He⁺ in a narrow cone with a harmonic potential: hypervirial bounds

In atomic units, H = −½∇² − 2/r + 0.125r² acts in the 3D continuum region r < 3, cos θ > √(3/5), with ψ = 0 at r = 3 and ψ = 0 on the cone. Use moments of the density to locate E, the second level with the angular factor 5cos³θ − 3cos θ, and its force on the wall at r = R = 3, meaning −∂E/∂R at fixed potential. Levels are counted within that sector.

Bounds, including intermediate ones, are rounded outwards (lower ones down, upper ones up). Gaps come from the printed numbers.

With r = 3x and e = 18E, u = r × (radial function) obeys −u″ + Qu = eu, where Q = 12/x² − 12/x + (81/4)x². Let ∫u² dx = 1 and w = u′(1)². For g(0) = 0, the commutator with g∂ + ∂g gives ⟨Dg⟩ = g(1)w, where Dg = ½g‴ + 2(e − Q)g′ − Q′g. So
  g = x: w = 2e + 12⟨1/x⟩ − 81⟨x²⟩
  g = x²: w = 4e⟨x⟩ − 24⟨1/x⟩ + 36 − (243/2)⟨x³⟩
  g = x³: w = 6e⟨x²⟩ − 45 + 60⟨x⟩ − 162⟨x⁴⟩
  g = x⁴: w = 8e⟨x³⟩ − 60⟨x⟩ + 84⟨x²⟩ − (405/2)⟨x⁵⟩
  g = x⁵: w = 10e⟨x⁴⟩ − 66⟨x²⟩ + 108⟨x³⟩ − 243⟨x⁶⟩
  g = x⁶: w = 12e⟨x⁵⟩ − 60⟨x³⟩ + 132⟨x⁴⟩ − (567/2)⟨x⁷⟩
  g = x⁷: w = 14e⟨x⁶⟩ − 39⟨x⁴⟩ + 156⟨x⁵⟩ − 324⟨x⁸⟩
  g = x⁸: w = 16e⟨x⁷⟩ + 180⟨x⁶⟩ − (729/2)⟨x⁹⟩
If Dg > 0 inside and g(1) ≤ 0, the two sides have opposite signs, so no level has that e. Dg is linear in e, so checking two energies excludes all between. The windows below are placed knowing the levels, from local-energy bounds.

g = 3x − 44x² + 289x³ − 1004x⁴ + 1929x⁵ − 2051x⁶ + 1129x⁷ − 251x⁸ has g(1) = 0 and
  x·Dg = e(6x − 176x² + 1734x³ − 8032x⁴ + 19290x⁵ − 24612x⁶ + 15806x⁷ − 4016x⁸) + 1092 − 14589x + 77580x² − 211893x³ + 336738x⁴ − 361581x⁵ + 379434x⁶ − 513927x⁷ + (1162917/2)x⁸ − 365796x⁹ + (182979/2)x¹⁰.
At e = 56 that is 1092 − 14253x + 67724x² − 114789x³ − 113054x⁴ + 718659x⁵ − 998838x⁶ + 371209x⁷ + (713125/2)x⁸ − 365796x⁹ + (182979/2)x¹⁰, which stays above 0.56 on 0 < x < 1, coming closest near x = 0.53.
At e = 60 that is 1092 − 14229x + 67020x² − 107853x³ − 145182x⁴ + 795819x⁵ − 1097286x⁶ + 434433x⁷ + (680997/2)x⁸ − 365796x⁹ + (182979/2)x¹⁰, which stays above 0.17 on 0 < x < 1, coming closest near x = 0.51.
This excludes 56 ≤ e ≤ 60.

g = 10x − 143x² + 850x³ − 2526x⁴ + 3426x⁵ − 6298x⁷ + 8317x⁸ − 4611x⁹ + 975x¹⁰ has g(1) = 0 and
  x·Dg = e(20x − 572x² + 5100x³ − 20208x⁴ + 34260x⁵ − 88172x⁷ + 133072x⁸ − 82998x⁹ + 19500x¹⁰) + 3552 − 43398x + 202560x² − 439110x³ + (774765/2)x⁴ + 107922x⁵ − 470973x⁶ + 387882x⁷ − 800244x⁸ + 2262852x⁹ − (6063093/2)x¹⁰ + 1867455x¹¹ − (868725/2)x¹².
At e = 69 that is 3552 − 42018x + 163092x² − 87210x³ − (2013939/2)x⁴ + 2471862x⁵ − 470973x⁶ − 5695986x⁷ + 8381724x⁸ − 3464010x⁹ − (3372093/2)x¹⁰ + 1867455x¹¹ − (868725/2)x¹², which stays above 0.71 on 0 < x < 1, coming closest near x = 0.50.
At e = 73 that is 3552 − 41938x + 160804x² − 66810x³ − (2175603/2)x⁴ + 2608902x⁵ − 470973x⁶ − 6048674x⁷ + 8914012x⁸ − 3796002x⁹ − (3216093/2)x¹⁰ + 1867455x¹¹ − (868725/2)x¹², which stays above 0.54 on 0 < x < 1, coming closest near x = 0.48.
This excludes 69 ≤ e ≤ 73.

Local-energy bounds show that the second level is the only one between e = 73 and 132, with the next Δ ≈ 75.7 higher. For each degree of g, linear programs extend chains of excluded windows inwards from those two values until the steps become small, each aimed part of the way to the known level and checked exactly. On what is left, any g with g(1) = 1 puts w between the extremes of Dg.
degree | new windows | e ≥ | e ≤ | gap/Δ | w ≥ | w ≤ | seconds
4 | 0 | 73 | 132 | 0.78 | – | – | 0.04
6 | 0 | 73 | 132 | 0.78 | – | – | 0.06
8 | 0 | 73 | 132 | 0.78 | – | – | 0.09
10 | 4 | 83 | 132 | 0.65 | – | – | 0.2
12 | 13 | 91 | 104 | 0.17 | 173 | 198 | 0.5
14 | 11 | 93.2 | 94.7 | 0.020 | 177.2 | 180.1 | 0.6
16 | 12 | 93.88 | 94.06 | 0.0024 | 178.56 | 178.93 | 0.8
The best of these give 5.215 ≤ E ≤ 5.226, and the force w/(2R³) = w/54 lies between 3.3066 and 3.3136.

The eigenfunction has e ≈ 94.0, ⟨1/x⟩ ≈ 1.917, ⟨x⟩ ≈ 0.5956 and ⟨x²⟩ ≈ 0.3975 (uncertified), so the first relation reads w ≈ 188.0 + 23.0 − 32.2 ≈ 179.